The order of the low levels of LiH₃⁴⁺ (line with spacings R, 2R and R, R = 1.5 bohr)

Two electrons move in the continuum around fixed nuclei: Li, H(1), H(2) and H(3) lie on a line in that order, with spacings R, 2R and R, where R = 1.5. In atomic units Ĥ = h₁ + h₂ + 1/r₁₂, with h = −∇²/2 − 3/r_Li − 1/r_H(1) − 1/r_H(2) − 1/r_H(3). Energies omit the nuclear repulsion, 1/1.5 + 3/1.5 + 1/3 + 1/4.5 + 3/4.5 + 3/6 ≈ 4.389. The point group is C∞v, of whose rotations about the z axis only multiples of 45° are used to sort the states. Levels are numbered 1¹Σ⁺, 2¹Σ⁺, … in each sector. How much of their order can be proved?

Bounds are rounded outwards (lower ones down, upper ones up). Gaps come from the printed numbers.

The states of h below −0.806 are counted by the eigenvalues above 1 of its Birman–Schwinger kernel. Expanding that in 2024 Sturmians, with a bound on the rest, shows that eigenvalue number 30 is at most 0.98, so there are only 29: 11×σ + 6×π + 2×δ + φ. Gaussian orbitals |i⟩ approximate those, and 2×π + 5×σ more allow for correlation. Bounds on their residuals prove h ≥ Σ eᵢ|i⟩⟨i| − 0.806(1 − P), where P projects on all 38. These are the main ones used below, with their radius about the centre of charge, their mean inverse distance from each kind of centre (which shows where they sit) and their e:

orbital | √⟨r²⟩ | ⟨1/r_Li⟩ | ⟨1/r_H(1)⟩ | ⟨1/r_H(2)⟩ | ⟨1/r_H(3)⟩ | e
1σ | 2.05 | 2.99 | 0.68 | 0.22 | 0.17 | −5.569
2σ | 1.39 | 0.80 | 1.35 | 0.32 | 0.21 | −2.711
3σ | 3.06 | 0.23 | 0.33 | 1.11 | 0.79 | −2.142
1π | 2.33 | 0.80 | 0.60 | 0.24 | 0.17 | −2.070
4σ | 3.2 | 0.79 | 0.43 | 0.20 | 0.16 | −1.859
5σ | 3.0 | 0.40 | 0.47 | 0.52 | 0.64 | −1.615
2π | 2.7 | 0.39 | 0.44 | 0.37 | 0.27 | −1.434

Without repulsion a configuration has its bare energy, the sum of its e. A state with an electron outside P is only known to lie above −5.569 − 0.806 = −6.375, a ceiling on every bound from these orbitals. Bazley's projection restores part of the repulsion: by Cauchy–Schwarz, 1/r₁₂ is at least the operator that is (Q r₁₂ Q)⁻¹ on a set Q of configurations and 0 elsewhere, so that replacement lowers every level. Here Q holds all 1444 products, and the true Ĥ in the same space gives upper bounds (37 s). Each gap is relative to the level's distance below the one-electron ion at −5.565.

level | leading configuration (uncertified) | its bare energy | lower | upper | gap
1¹Σ⁺ | (1σ)² 96% | −5.569 − 5.569 = −11.138 | −9.569 | −9.409 | 4.2%
1³Σ⁺ | 1σ 2σ 89% | −5.569 − 2.711 = −8.280 | −7.663 | −7.648 | 0.72%
2¹Σ⁺ | 1σ 2σ 62% | −5.569 − 2.711 = −8.280 | −7.599 | −7.571 | 1.4%
2³Σ⁺ | 1σ 3σ 90% | −5.569 − 2.142 = −7.711 | −7.480 | −7.470 | 0.52%
3¹Σ⁺ | 1σ 3σ 63% | −5.569 − 2.142 = −7.711 | −7.461 | −7.439 | 1.2%
1³Π | 1σ 1π 90% | −5.569 − 2.070 = −7.639 | −7.004 | −6.984 | 1.4%
1¹Π | 1σ 1π 82% | −5.569 − 2.070 = −7.639 | −6.965 | −6.934 | 2.3%
3³Σ⁺ | 1σ 5σ 73% | −5.569 − 1.615 = −7.184 | −6.891 | −6.879 | 0.91%
4¹Σ⁺ | 1σ 5σ 68% | −5.569 − 1.615 = −7.184 | −6.876 | −6.859 | 1.3%
4³Σ⁺ | 1σ 4σ 81% | −5.569 − 1.859 = −7.428 | −6.845 | −6.828 | 1.3%
5¹Σ⁺ | 1σ 4σ 72% | −5.569 − 1.859 = −7.428 | −6.792 | −6.754 | 3.2%
2³Π | 1σ 2π 72% | −5.569 − 1.434 = −7.003 | −6.682 | −6.671 | 0.99%
2¹Π | 1σ 2π 63% | −5.569 − 1.434 = −7.003 | −6.673 | −6.658 | 1.4%

The same calculation puts every other level at −6.563 or above, so exactly 5·1 + 2·2 + 4·3 + 2·6 = 33 states lie lower, counting each level's spin and spatial degeneracy. The proved order is 1¹Σ⁺ < 1³Σ⁺ < 2¹Σ⁺ < 2³Σ⁺ < 3¹Σ⁺ < 1³Π < 1¹Π < 3³Σ⁺ < 4¹Σ⁺ < 4³Σ⁺ < 5¹Σ⁺ < {2³Π, 2¹Π}, with overlapping enclosures in braces. Repulsion puts 4¹Σ⁺ below 5¹Σ⁺, although 1σ 5σ starts 0.244 above 1σ 4σ.

Separate Temple–Lehmann bounds with correlated Gaussians narrow 1¹Σ⁺ to [−9.4224521, −9.4224301], 1³Σ⁺ to [−7.651451, −7.650665] and 1³Π to [−6.988436, −6.987678].

Where one configuration makes up at least half of both a triplet and a singlet of the same symmetry, the best of these enclosures test Hund's rule. The means are those of the pure configuration in each spin:

configuration | levels | ⟨r₁₂⟩ | ⟨1/r₁₂⟩ | singlet − triplet | lower level
1σ 2σ | 1³Σ⁺, 2¹Σ⁺ | 1.74, 1.65 | 0.672, 0.812 | [0.051665, 0.080451] | triplet
1σ 3σ | 2³Σ⁺, 3¹Σ⁺ | 4.79, 4.79 | 0.228, 0.234 | [0.009, 0.041] | triplet
1σ 1π | 1³Π, 1¹Π | 1.68, 1.58 | 0.714, 0.831 | [0.022678, 0.054436] | triplet
1σ 5σ | 3³Σ⁺, 4¹Σ⁺ | 3.95, 3.94 | 0.351, 0.393 | [0.003, 0.032] | triplet
1σ 4σ | 4³Σ⁺, 5¹Σ⁺ | 1.90, 1.85 | 0.634, 0.764 | [0.036, 0.091] | triplet
1σ 2π | 2³Π, 2¹Π | 3.33, 3.31 | 0.376, 0.396 | [−0.002, 0.024] | undecided